Bounds on Li₃He⁹⁺ (line with spacings R, 2R and R, R = 1 bohr) carried over from other molecules

Two electrons move in the continuum around fixed nuclei: Li(1), Li(2), Li(3) and He lie on a line in that order, with spacings R, 2R and R, where R = 1. In atomic units Ĥ = h₁ + h₂ + 1/r₁₂, with h = −∇²/2 − 3/r_Li(1) − 3/r_Li(2) − 3/r_Li(3) − 2/r_He. Energies omit the nuclear repulsion, 6/1 + 9/1 + 9/2 + 6/3 + 9/3 + 6/4 = 26. The point group is C∞v, of whose rotations about the z axis only multiples of 45° are used to sort the states. How well do certified results for other charges and sizes bound the energy E of its lowest singlet and triplet, with no new integral?

Bounds are rounded outwards (lower ones down, upper ones up), with L/κ and its weighted sum rounded down and the cost of missing charge up. Percentages come from the printed numbers.

Let another molecule have the certified lower bound L, and fit on some of these centres when enlarged κ times. Scaling gives κT − ΣZ/r + 1/r₁₂ ≥ L/κ with its charges Z, where T is the kinetic energy. From a library of solved molecules of comparable charge and size, a linear program picks some, with weights w that use no more repulsion than Ĥ has (Σw ≤ 1), and leave a share t = 1 − Σwκ ≥ 0 of T. If charges totalling z are missing once w is rounded down, they and tT are bounded like a hydrogenic atom, which costs z²/t for singlets and 5z²/(8t) for triplets. Then E is at least Σ wL/κ less that cost. Each row names a molecule, its charges and the centres that it is put on, and κ is the first two centres' distance here over that in the molecule (rounded up if irrational). The linear program is run with molecules of up to two, three and then four centres, and a run is left out if it closes under a tenth of the remaining gap to the direct upper bound below.

singlets of diatomics | L | κ | Z at Li(1) | Z at Li(2) | Z at Li(3) | Z at He | L/κ | w
Be₂⁶⁺ (4, 4) on Li(1), Li(2) | −20.757 | 1/1.5 = 2/3 | 4 | 4 | 0 | 0 | −31.136 | 1/6
B₂⁸⁺ (5, 5) on Li(1), Li(2) | −32.327 | 1/1.25 = 0.8 | 5 | 5 | 0 | 0 | −40.409 | 19/60
B₂⁸⁺ (5, 5) on Li(3), He | −32.327 | 1/1.25 = 0.8 | 0 | 0 | 5 | 5 | −40.409 | 0.35
F₂¹⁶⁺ (9, 9) on Li(1), Li(3) | −94.620 | 3/1.25 = 2.4 | 9 | 0 | 9 | 0 | −39.425 | 1/12
F₂¹⁶⁺ (9, 9) on Li(2), Li(3) | −94.620 | 2/1.25 = 1.6 | 0 | 9 | 9 | 0 | −59.138 | 1/18
F₂¹⁶⁺ (9, 9) on Li(2), He | −94.620 | 3/1.25 = 2.4 | 0 | 9 | 0 | 9 | −39.425 | 1/36
weighted sum |  | 1 | 3 | 3 | 3 | 2 | −39.7947 | 1

No charge is missing, so E ≥ −39.7947.

singlets of up to four centres | L | κ | Z at Li(1) | Z at Li(2) | Z at Li(3) | Z at He | L/κ | w
He₃H⁵⁺ (2, 2, 2, 1) on Li(1), Li(2), Li(3), He | −8.748 | 1/1.25 = 0.8 | 2 | 2 | 2 | 1 | −10.935 | 5/23
Li₃H⁸⁺ (3, 3, 3, 1) on Li(1), Li(2), Li(3), He | −18.028 | 1/1 = 1 | 3 | 3 | 3 | 1 | −18.028 | 9/23
Be₄¹⁴⁺ (4, 4, 4, 4) on Li(1), Li(2), Li(3), He | −35.017 | 1/0.8 = 1.25 | 4 | 4 | 4 | 4 | −28.014 | 8/23
weighted sum |  | 1 | 3 | 3 | 3 | 2 | −19.1757 | 22/23

No charge is missing, so E ≥ −19.1757. From above, the library's best singlet trial function for this shape, that of Li₃H⁸⁺ (3, 3, 3, 1) on Li(1), Li(2), Li(3), He, with κ = 1, has T ≤ 8.054, 1/r₁₂ ≤ 1.366 and Σ1/r ≥ 3.653 at Li(1), 4.421 at Li(2), 0.873 at Li(3) and 0.601 at He, so E ≤ 8.054 + (1.366 − 3·3.653 − 3·4.421 − 3·0.873 − 2·0.601) ≤ −18.623.

triplets of diatomics | L | κ | Z at Li(1) | Z at Li(2) | Z at Li(3) | Z at He | L/κ | w
Be₂⁶⁺ (4, 4) on Li(1), Li(2) | −20.686 | 1/1.5 = 2/3 | 4 | 4 | 0 | 0 | −31.029 | 0.55
Be₂⁶⁺ (4, 4) on Li(3), He | −20.686 | 1/1.5 = 2/3 | 0 | 0 | 4 | 4 | −31.029 | 0.025
NC¹¹⁺ (7, 6) on He, Li(3) | −54.574 | 1/1 = 1 | 0 | 0 | 6 | 7 | −54.574 | 0.246
F₂¹⁶⁺ (9, 9) on Li(1), Li(3) | −94.619 | 3/1.25 = 2.4 | 9 | 0 | 9 | 0 | −39.425 | 0.088
F₂¹⁶⁺ (9, 9) on Li(2), Li(3) | −94.619 | 2/1.25 = 1.6 | 0 | 9 | 9 | 0 | −59.137 | 0.069
F₂¹⁶⁺ (9, 9) on Li(2), He | −94.619 | 3/1.25 = 2.4 | 0 | 9 | 0 | 9 | −39.425 | 0.019
weighted sum |  | 3737/3750 | 2.992 | 2.992 | 2.989 | 1.993 | −39.5659 | 0.997

With z = 0.008 + 0.008 + 0.011 + 0.007 and t = 13/3750, E ≥ −39.5659 − 0.2085 = −39.7744.

triplets of up to four centres | L | κ | Z at Li(1) | Z at Li(2) | Z at Li(3) | Z at He | L/κ | w
He₃H⁵⁺ (2, 2, 2, 1) on Li(1), Li(2), Li(3), He | −8.683 | 1/1.25 = 0.8 | 2 | 2 | 2 | 1 | −10.854 | 5/23
Li₃H⁸⁺ (3, 3, 3, 1) on Li(1), Li(2), Li(3), He | −17.336 | 1/1 = 1 | 3 | 3 | 3 | 1 | −17.336 | 9/23
Be₄¹⁴⁺ (4, 4, 4, 4) on Li(1), Li(2), Li(3), He | −35.015 | 1/0.8 = 1.25 | 4 | 4 | 4 | 4 | −28.012 | 8/23
weighted sum |  | 1 | 3 | 3 | 3 | 2 | −18.8866 | 22/23

No charge is missing, so E ≥ −18.8866. From above, the library's best triplet trial function for this shape, that of Li₃H⁸⁺ (3, 3, 3, 1) on Li(1), Li(2), Li(3), He, with κ = 1, has T ≤ 8.804, 1/r₁₂ ≤ 0.433 and Σ1/r ≥ 2.209 at Li(1), 2.816 at Li(2), 3.397 at Li(3) and 1.297 at He, so E ≤ 8.804 + (0.433 − 3·2.209 − 3·2.816 − 3·3.397 − 2·1.297) ≤ −18.623.

Solving this system directly shows the losses. In brackets is each bound's distance from the direct upper bound, relative to the ionization energy (the ion's ground energy, from a separate trial function, less this level's upper bound: −10.062 + 18.719 = 8.657 for ¹Σ⁺, −10.062 + 18.690 = 8.628 for ³Σ⁺):

spin | direct enclosure | direct, without electron repulsion | carried lower bounds | carried upper bound
singlet | [−18.7209, −18.7190] | −20.308 (18%) | −39.7947 (243%), −19.1757 (5.3%) | −18.623 (1.1%)
triplet | [−18.691446, −18.690977] | −19.243 (6.4%) | −39.7744 (244%), −18.8866 (2.3%) | −18.623 (0.79%)